Be³⁺ at 3 bohr from a metal, m = 1: a lower bound from the local energy, built term by term

An electron is kept in z > 0 by a hard wall, and is at distance b from a nucleus B of charge 4, fixed on the z axis at z = 3. Its distance from B's mirror image A is a. The medium behind the wall gives each charge an image of −1 times that charge. E is the lowest level with angular momentum 1 about the z axis. In atomic units, without the constant Coulomb energy between A and B,
  H = −∇²/2 + V, with V = 4/a − 4/b − 1/(4z).
A large variational calculation gives E ≈ −1.42927 (computed), and the continuum for this symmetry starts at −0.03125. The task is to prove a lower bound without a basis set.

The configurations are 0 ≤ a − b ≤ 6 ≤ a + b. Let c = (a² + b² − 36)/(2ab), the cosine of the angle between the directions to A and B. Also z = (a² − b²)/12. The lowest state is unique and has no nodes beyond those that its symmetry forces, so it is χ times a function of a and b, where χ = x + iy. As ∇²χ = 0, ∇²(χf) = χΔf, where Δf = ∇²f + 2∇χ·∇f/χ. Then
  |∇a|² = 1, |∇b|² = 1, ∇a·∇b = c, Δa = 4/a, Δb = 4/b.

The local energy of φ = χ exp(−S) is
  W = Hφ/φ = V + ΔS/2 − |∇S|²/2.
For any state ψ of this form, integration by parts gives ⟨ψ|H − W|ψ⟩ = ∫|∇ψ − ψ∇φ/φ|²/2 ≥ 0, so E ≥ inf W (Barta's inequality). Here S must be finite inside the region. It may have cusps, but no kink across a surface, which would add a delta function to W. W is concave in the coefficients of S, so optimizing them is a convex problem with one constraint for each configuration, and only a few constraints are active. Adding a multiple of f to S changes W at the rate Δf/2 − ∇S·∇f. It can raise the best bound by at most its coefficient times the sum of these rates, weighted by the active constraints' Lagrange multipliers. Limits are for ε → 0⁺. Where W diverges, the constraint is that its leading coefficient is not negative, and the rates are those of that coefficient. The rates use the printed coefficients. Multipliers and optimized values are only computed. The multipliers add up to 1, apart from those where W diverges, and negligible ones are left out. “Proved” means that W ≥ the bound, with its denominators cleared, was verified rigorously for all configurations by Bernstein subdivision. Proved bounds are rounded down, and the gaps and their percentages come from the bounds and E as printed.

Start with S = αb + βa + γ ln(a² − b²), for which
  W = 2(β + 2)/a + 2(α − 2)/b − 1/(4z) − 2γa²/(a² − b²)² − 2γb²/(a² − b²)² + 4γabc/(a² − b²)² − (β + 2γa/(a² − b²))²/2 − (α − 2γb/(a² − b²))²/2 − c(α − 2γb/(a² − b²))(β + 2γa/(a² − b²)).
With γ = −0.15, β = −0.06 and α = 2, E ≥ −2.15 is proved, which leaves a gap of 0.72 to the computed E.
At the optimum, the active constraints are:
  (1) a = 1/ε + 3 + 1.5ε, b = 1/ε + 3 − 1.5ε (far away): W → −α²/2 − αβ − β²/2 − 2γ² − 2γ − 1/2, multiplier 0.63
  (2) a = 3.235, b = 2.765 (between A and B): multiplier 0.37
  (3) a = 6 + ε, b = ε (at B): εW → 2α − 4, multiplier 0.97
Constraint (2) lies on a = 3 + 0.5ℓ, b = 3 − 0.5ℓ for some ℓ, where
  W = −γ(6 + ℓ)²/(72ℓ²) − γ(36 − ℓ²)/(36ℓ²) − γ(6 − ℓ)²/(72ℓ²) − 1/(2ℓ) + 4(β + 2)/(6 + ℓ) + 4(α − 2)/(6 − ℓ) − (γ(6 + ℓ)/(6ℓ) + γ(6 − ℓ)/(6ℓ) − α + β)²/2.

Each new term comes from a scan of simple ones, with constants sized from the variational wave function. Every candidate in turn is added, with all the coefficients roughly optimized, and one is picked by how much of the gap it closes, with a penalty for a long Δf. The other candidates shown are sampled afterwards, favouring those that gain, but leaving out any that beat it or nearly tie. Pairs of the candidates shown are tried too, though some may be skipped. A pair is kept only if it looks clearly better than those tried that include the term picked and have no tiny coefficient. The search also tries dropping a term that it added earlier, or changing any constant in it. These tries are reported only when they are adopted.

Round 1. About 50 candidates are tried for a term δf, including these:
  f = (a − b)⁴, Δf = 16(a − b)³/a − 16(a − b)³/b + 24(1 − c)(a − b)².
  f = ln(3 + b), Δf = 4/(b(3 + b)) − 1/(3 + b)².
  f = ln(10 + ab), Δf = 4a/(b(10 + ab)) + 4b/(a(10 + ab)) + 2c/(10 + ab) − a²/(10 + ab)² − b²/(10 + ab)² − 2abc/(10 + ab)².
  f = ln(3 + ab), Δf = −3(36 − 5a² − 5b² − a³b − ab³)/(ab(3 + ab)²).
  f = (a − b)², Δf = 20 − 8a/b − 8b/a − 4c.
  f = 1/(100 + a² − b²), Δf = 288/(100 + a² − b²)³.
  f = a²/(30 + a²), Δf = 60(150 + a²)/(30 + a²)³.
With all the coefficients optimized again:
  f | rates at (1), (2), (3) | weighted sum | best δ | bound
  (a − b)⁴ | 0, 7.5, −1700 | −1600 | −0.00017 | −1.95
  ln(3 + b) | 0, −0.36, 0.67 | 0.52 | 2.2 | −1.52
  ln(10 + ab) | 0, 0.094, 1.2 | 1.2 | 0.97 | −1.55
  ln(3 + ab) | 0, 0.15, 4 | 3.9 | 0.50 | −1.56
  (a − b)² | 0, 9.0, −24 | −20 | −0.014 | −1.93
  1/(100 + a² − b²) | −0.00020, −0.0029, 0 | −0.0012 | −1100 | −1.50
  a²/(30 + a²) | 0, 0.39, 0 | 0.14 | 1.4 | −1.93
Keep 1/(100 + a² − b²), so that S = αb + βa + γ ln(a² − b²) + δ/(100 + a² − b²).
With δ = −1100, γ = −0.31, β = −0.63 and α = 2.05, E ≥ −1.506 is proved, which leaves a gap of 0.077.
At the optimum, the active constraints are:
  (1) a = 6.88, b = 0.94: multiplier 0.42
  (2) a = 5.34, b = 0.66 (between A and B): multiplier 0.31
  (3) a = 1/ε + 3 + 3.4ε, b = 1/ε + 3 − 3.4ε (far away): multiplier 0.2
  (4) a = 3.35, b = 2.65 (between A and B): multiplier 0.07

Round 2. About 45 candidates are tried for a term ηf, including these:
  f = ln(20 + ab), Δf = 4a/(b(20 + ab)) + 4b/(a(20 + ab)) + 2c/(20 + ab) − a²/(20 + ab)² − b²/(20 + ab)² − 2abc/(20 + ab)².
  f = ln(2 + a), Δf = 4/(a(2 + a)) − 1/(2 + a)².
  f = ln(100 + (a − b)²), Δf = 8(a − b)/(a(100 + (a − b)²)) − 8(a − b)/(b(100 + (a − b)²)) + 4(1 − c)/(100 + (a − b)²) + 8(a − b)²(c − 1)/(100 + (a − b)²)².
  f = ln(a + b), Δf = 4/(a(a + b)) + 4/(b(a + b)) − 2(1 + c)/(a + b)².
  f = ln(10 + a² + b²), Δf = 4(86 + 3a² + 3b²)/(10 + a² + b²)².
  f = ab/(a + b), Δf = −4(18ab − a⁴ − a³b − ab³ − b⁴)/(ab(a + b)³).
With all the coefficients optimized again:
  f | rates at (1), (2), (3), (4) | weighted sum | best η | bound
  ln(20 + ab) | −0.017, 0.24, 0, 0.050 | 0.071 | 0.20 | −1.495
  ln(2 + a) | −0.18, 0.32, 0, 0.53 | 0.061 | 1.8 | −1.450
  ln(100 + (a − b)²) | −0.151, 0.125, 0, 0.103 | −0.017 | −0.78 | −1.496
  ln(a + b) | −0.21, 0.57, 0, 0.23 | 0.10 | 0.38 | −1.480
  ln(10 + a² + b²) | −0.36, 0.71, 0, 0.47 | 0.10 | 0.38 | −1.482
  ab/(a + b) | 0.039, 0.67, −0.71, −0.089 | 0.076 | 0.072 | −1.499
Keep ln(2 + a), so that S = αb + βa + γ ln(a² − b²) + δ/(100 + a² − b²) + η ln(2 + a).
With η = 1.85, δ = −370, γ = −0.22, β = −0.43 and α = 2.018, E ≥ −1.451 is proved, which leaves a gap of 0.022.
At the optimum, the active constraints are:
  (1) a = 6.15, b = 0.95: multiplier 0.93
  (2) a = 3.8, b = 3.2: multiplier 0.06
  (3) a = 1/ε + 3 + 2.5ε, b = 1/ε + 3 − 2.5ε (far away): multiplier 0.01

Round 3. About 35 candidates are tried for a term ζf, including these:
  f = (a − b)³, Δf = −12a²/b + 48a + 12b²/a − 48b − 12ac + 12bc.
  f = (a − b)⁶, Δf = 24(a − b)⁵/a − 24(a − b)⁵/b + 60(1 − c)(a − b)⁴.
  f = ab/(10 + ab), Δf = −10(360 − 50a² − 36ab − 50b² − a³b − ab³)/(ab(10 + ab)³).
  f = ab/(20 + ab), Δf = −20(720 − 100a² − 36ab − 100b² − a³b − ab³)/(ab(20 + ab)³).
With all the coefficients optimized again:
  f | rates at (1), (2), (3) | weighted sum | best ζ | bound
  (a − b)³ | 5.5, 8.9, 0 | 5.6 | 0.00018 | −1.4497
  (a − b)⁶ | 12000, 7.3, 0 | 11000 | 0.00000076 | −1.4435
  ab/(10 + ab) | −0.069, −0.032, 0 | −0.066 | −0.055 | −1.4479
  ab/(20 + ab) | −0.022, −0.027, 0 | −0.022 | −0.24 | −1.4462
Keep (a − b)⁶, so that S = αb + βa + γ ln(a² − b²) + δ/(100 + a² − b²) + η ln(2 + a) + ζ(a − b)⁶.
With ζ = 0.0000008, η = 2, δ = −410, γ = −0.154, β = −0.524 and α = 2.046, E ≥ −1.4438 is proved, which leaves a gap of 0.015.
At the optimum, the active constraints are:
  (1) a = 6.06, b = 1.03: multiplier 0.82
  (2) a = 6.63, b = 0.63 (on the axis): multiplier 0.11
  (3) a = 3.68, b = 3.11: multiplier 0.07

Round 4. About 20 candidates are tried for a term κf, including these:
  f = ab/(a + b).
  f = ab/(10 + ab).
  f = ln(0.5 + b²), Δf = 10/(0.5 + b²) − 4b²/(0.5 + b²)².
  f = b²/a, Δf = 10/a − 2b²/a³ − 4bc/a².
  f = b²/a², Δf = 10/a² − 2b²/a⁴ − 8bc/a³.
With all the coefficients optimized again:
  f | rates at (1), (2), (3) | weighted sum | best κ | bound
  ab/(a + b) | −0.13, 0.91, −0.17 | −0.018 | −0.038 | −1.4431
  ab/(10 + ab) | −0.094, 0.22, −0.017 | −0.054 | −0.030 | −1.4422
  ln(0.5 + b²) | −0.29, 1.8, −1.0 | −0.11 | −0.025 | −1.4414
  b²/a | 0.14, 0.37, −3.2 | −0.069 | −0.040 | −1.4421
  b²/a² | 0.024, 0.054, −1.1 | −0.051 | −0.12 | −1.4404
Keep b²/a², so that S = αb + βa + γ ln(a² − b²) + δ/(100 + a² − b²) + η ln(2 + a) + ζ(a − b)⁶ + κb²/a².
With κ = −0.1, ζ = 0.0000007, η = 2, δ = −380, γ = −0.255, β = −0.468 and α = 2.042, E ≥ −1.4409 is proved, which leaves a gap of 0.012.
At the optimum, the active constraints are:
  (1) a = 6.14, b = 1.11: multiplier 0.65
  (2) a = 6.83, b = 0.83 (on the axis): multiplier 0.18
  (3) a = 5.3, b = 0.7 (between A and B): multiplier 0.13
  (4) a = 4.8, b = 4.2: multiplier 0.04

Round 5. About 19 candidates are tried for a term νf, including these:
  f = 1/(a² + b²), Δf = −4(72 + a² + b²)/(a² + b²)³.
  f = ln(5 + b²), Δf = 10/(5 + b²) − 4b²/(5 + b²)².
  f = ln(1 + b), Δf = 4/(b(1 + b)) − 1/(1 + b)².
  f = b(a − b)², Δf = 4a²/b − 20a − 8b²/a + 28b + 4ac − 8bc.
  f = b²/(0.5 + b²), Δf = 4(5 + 2b²)/(1 + 2b²)³.
  f = b²/(5 + b²), Δf = 10(25 + b²)/(5 + b²)³.
With all the coefficients optimized again:
  f | rates at (1), (2), (3), (4) | weighted sum | best ν | bound
  1/(a² + b²) | 0.0023, 0.011, −0.032, 0.0071 | −0.00040 | −0.74 | −1.4402
  ln(5 + b²) | 0.032, 0.27, 0.36, −0.62 | 0.091 | 0.027 | −1.4387
  ln(1 + b) | −0.20, 0.10, 0.31, −0.33 | −0.085 | −0.020 | −1.4389
  b(a − b)² | −9.4, −4.4, 12, 16 | −4.7 | −0.0010 | −1.4380
  b²/(0.5 + b²) | −0.37, −0.19, 0.081, −0.025 | −0.27 | −0.0074 | −1.4391
  b²/(5 + b²) | −0.025, 0.20, 0.30, −0.15 | 0.053 | 0.027 | −1.4392
Keep b(a − b)², so that S = αb + βa + γ ln(a² − b²) + δ/(100 + a² − b²) + η ln(2 + a) + ζ(a − b)⁶ + κb²/a² + νb(a − b)².
With ν = −0.001, κ = −0.3, ζ = 0.00000042, η = 2.04, δ = −420, γ = −0.405, β = −0.436 and α = 2.059, E ≥ −1.4384 is proved, which leaves a gap of 0.0091.
The search went further, but those steps are left out, as each gained little or was not proved.

In all, S = 2.059b − 0.436a − 0.405 ln(a² − b²) − 420/(100 + a² − b²) + 2.04 ln(2 + a) + 0.00000042(a − b)⁶ − 0.3b²/a² − 0.001b(a − b)²
gives E ≥ −1.4384. The gap is 1.3% of the first one, and 0.65% of the binding energy. Optimized, all the terms give −1.4380, and leaving out one that was added earlier would give:
  without 1/(100 + a² − b²): −1.495
  without ln(2 + a): −1.494
  without (a − b)⁶: −1.4399
  without b²/a²: −1.4429